Cutting a C₂₀H₁₄ hydrocarbon with four hexagons into fragments: lower bounds in the Hubbard model

The molecule is C₂₀H₁₄, with the SMILES C=CC1=C2C=CC=C3C=CC(=C)C(=C32)C2=CC=CC=C12. Its 20 carbons, numbered in that order, have one π orbital each, and the 23 bonds are 1–2–…–12, 13–14, 15–16–17–18–19–20, 3–20, 4–14, 8–14, 11–13, 13–15 and 15–20. The Hamiltonian is H = −t Σ hᵢⱼ + U Σ nᵢ↑nᵢ↓, where hᵢⱼ = Σσ (c†ᵢσ cⱼσ + h.c.) hops along a bond. Here t = 1 and U = 4, so energies are in units of t.

We bound E₀, the lowest energy of this finite lattice model with 20 π electrons, using interacting pieces of at most six atoms.

Bounds are rounded outwards (lower ones down, upper ones up, after a tiny safety margin that can shift even round values), unless marked “about”. Gaps and percentages come from the printed numbers.

From above, the best determinant found, which breaks spin symmetry with |n↑ − n↓| up to 0.89, gives −10.575 and a matrix-product state of bond dimension 300 gives E₀ ≤ −12.815, with a hopping energy of −21.9. For a lower bound, put xᵢ = nᵢ − 1 and qᵢ = xᵢ²/2. Since Σxᵢ = 0, the on-site terms equal 4Σqᵢ. If H is cut into pieces, E₀ is at least the sum of their lowest eigenvalues, each taken over all electron numbers N and spins S (Anderson's bound).

Start with the bonds. Each term is shared equally among those of the 23 pieces that contain it. Like pieces share a row.

piece | how many | N, S | energy ≥
−h₁₂ + 4q₁ + 2q₂ | 1 | 2, 0 | −1.0001
−h₂₃ + 2q₂ + (4/3)q₃ | 7 | 2, 0 | −1.3334
−h₃₄ + (4/3)(q₃ + q₄) | 8 | 2, 0 | −1.4416
−h₅₆ + 2(q₅ + q₆) | 6 | 2, 0 | −1.2361
−h₁₁,₁₂ + (4/3)q₁₁ + 4q₁₂ | 1 | 2, 0 | −1.0704

So E₀ ≥ −1.0001 − 7×1.3334 − 8×1.4416 − 6×1.2361 − 1.0704 = −30.3537. The pieces' ground states disagree: ⟨q₁₁⟩ is 0.111 in {11, 12} but 0.171 in {11, 13} (the trial state has 0.124). Moving a little of a term to the piece where it contributes the higher energy raises the sum.

The next table tunes the shares, then adds a free-electron piece that spans the whole graph (its minimum is −Σ|one-electron levels|), and then lets overlapping pieces trade terms Sᵢ·Sⱼ, xᵢxⱼ and longer hops that cancel in the sum. A piece that lies inside a larger one is dropped. A linking piece is a bond that those rings miss, with its neighbours if that makes at most six.

pieces | how many | atoms in each | equal | tuned | free piece | trades | gap/hopping energy | seconds
bonds | 23 | 2 | −30.36 | −30.16 | −22.49 | −22.49 | 44% | 1.2
stars (an atom and its neighbours) | 18 | 3–4 | −17.85 | −15.51 | −15.51 | −15.41 | 12% | 3.1
connected triples | 34 | 3 | −20.08 | −18.27 | −17.68 | −17.63 | 22% | 7.0
hexagons with linking pieces | 6 | 4–6 | −16.30 | −15.73 | −15.62 | −15.46 | 12% | 9.3
connected sets of four | 60 | 4 | −20.05 | −15.21 | −15.21 | −14.77 | 8.9% | 49
bonds with all their neighbours | 21 | 4–6 | −17.59 | −14.77 | −14.77 | −14.27 | 6.6% | 53

For the bonds with all their neighbours, the three steps remove 59%, 0% and 10% of the equal shares' gap. The stars end above the hexagons with linking pieces, although the latter have up to six atoms. Without the free piece, the tuned bonds do worse than simply dropping U, which gives about −27.25.

Here is a whole certificate on the stars, with the shares from the column “tuned” rounded. A piece's slack is its mean in the trial state less its bound.

piece | copies | N, S | energy ≥ | slack
−h₁₂ − 0.6h₂₃ + 4q₁ + 3.9q₂ − 0.2q₃ | 1 | 2, 0 or 4, 0 | −1.104 | 0.041
−0.4(h₂₃ + h₃₄ + h₃,₂₀) + 0.1q₂ + 4q₃ | 1 | tie, 3 to 5 electrons | −0.698 | 0.213
−0.6h₃₄ − 0.7h₄₅ − 0.5h₄,₁₄ + 0.1q₃ + 4.1q₄ + 0.8q₅ | 1 | 4, 1 | −1.197 | 0.242
−0.6h₃,₂₀ − 0.5h₁₅,₂₀ − 0.7h₁₉,₂₀ + 0.1q₃ − 0.1q₁₅ + 0.7q₁₉ + 4.1q₂₀ | 1 | 3, 1/2 or 5, 1/2 | −1.233 | 0.254
−0.3h₄₅ − 0.4h₅₆ − 0.1q₄ + 2.6q₅ + 0.3q₆ | 1 | 2, 0 or 4, 0 | −0.524 | 0.114
−0.5(h₄,₁₄ + h₈,₁₄ + h₁₃,₁₄) + 0.1q₁₃ + 4q₁₄ | 1 | tie, 3 to 5 electrons | −0.988 | 0.205
−0.6(h₅₆ + h₆₇) + 0.6q₅ + 3.4q₆ + 0.7q₇ | 1 | 3, 1/2 | −0.886 | 0.145
−0.4h₆₇ − 0.3h₇₈ + 0.3q₆ + 2.6q₇ − 0.1q₈ | 1 | 2, 0 or 4, 0 | −0.524 | 0.125
−0.7h₇₈ − 0.6h₈₉ − 0.5h₈,₁₄ + 0.7q₇ + 4.2q₈ + 0.2q₉ − 0.1q₁₄ | 1 | 3, 1/2 or 5, 1/2 | −1.202 | 0.233
−0.4h₈₉ − 0.5h₉,₁₀ − 0.1q₈ + 3.1q₉ + 0.8q₁₀ | 1 | 3, 1/2 | −0.629 | 0.106
−0.5h₉,₁₀ − 0.4h₁₀,₁₁ + 0.7q₉ + 3.1q₁₀ − 0.1q₁₁ | 1 | 3, 1/2 | −0.640 | 0.109
−0.6(h₁₀,₁₁ + h₁₁,₁₃) − h₁₁,₁₂ + 0.1q₁₀ + 4.1q₁₁ + 4q₁₂ − 0.1q₁₃ | 1 | 3, 1/2 or 5, 1/2 | −1.367 | 0.119
−0.4h₁₁,₁₃ − 0.5(h₁₃,₁₄ + h₁₃,₁₅) + 3.9q₁₃ + 0.1q₁₄ | 1 | tie, 3 to 5 electrons | −0.907 | 0.229
−0.5(h₁₃,₁₅ + h₁₅,₂₀) − 0.7h₁₅,₁₆ + 0.1q₁₃ + 4.2q₁₅ + 0.7q₁₆ | 1 | 4, 1 | −1.097 | 0.236
−0.3h₁₅,₁₆ − 0.4h₁₆,₁₇ − 0.1q₁₅ + 2.4q₁₆ + 0.5q₁₇ | 1 | 2, 0 or 4, 0 | −0.516 | 0.095
−0.6h₁₆,₁₇ − 0.5h₁₇,₁₈ + 0.9q₁₆ + 3.7q₁₇ − 0.2q₁₈ | 1 | 2, 0 or 4, 0 | −0.800 | 0.127
−0.5h₁₇,₁₈ − 0.6h₁₈,₁₉ − 0.2q₁₇ + 3.7q₁₈ + 0.9q₁₉ | 1 | 2, 0 or 4, 0 | −0.800 | 0.125
−0.4h₁₈,₁₉ − 0.3h₁₉,₂₀ + 0.5q₁₈ + 2.4q₁₉ − 0.1q₂₀ | 1 | 2, 0 or 4, 0 | −0.516 | 0.095

So E₀ ≥ −1.104 − 0.698 − 1.197 − 1.233 − 0.524 − 0.988 − 0.886 − 0.524 − 1.202 − 0.629 − 0.640 − 1.367 − 0.907 − 1.097 − 0.516 − 0.800 − 0.800 − 0.516 = −15.628. The slacks add up to 2.813, which is this certificate's gap, and 9% of that lies in the piece on {3, 15, 19, 20}. The best entry in the table of all the cuts gives −14.27 ≤ E₀ ≤ −12.815.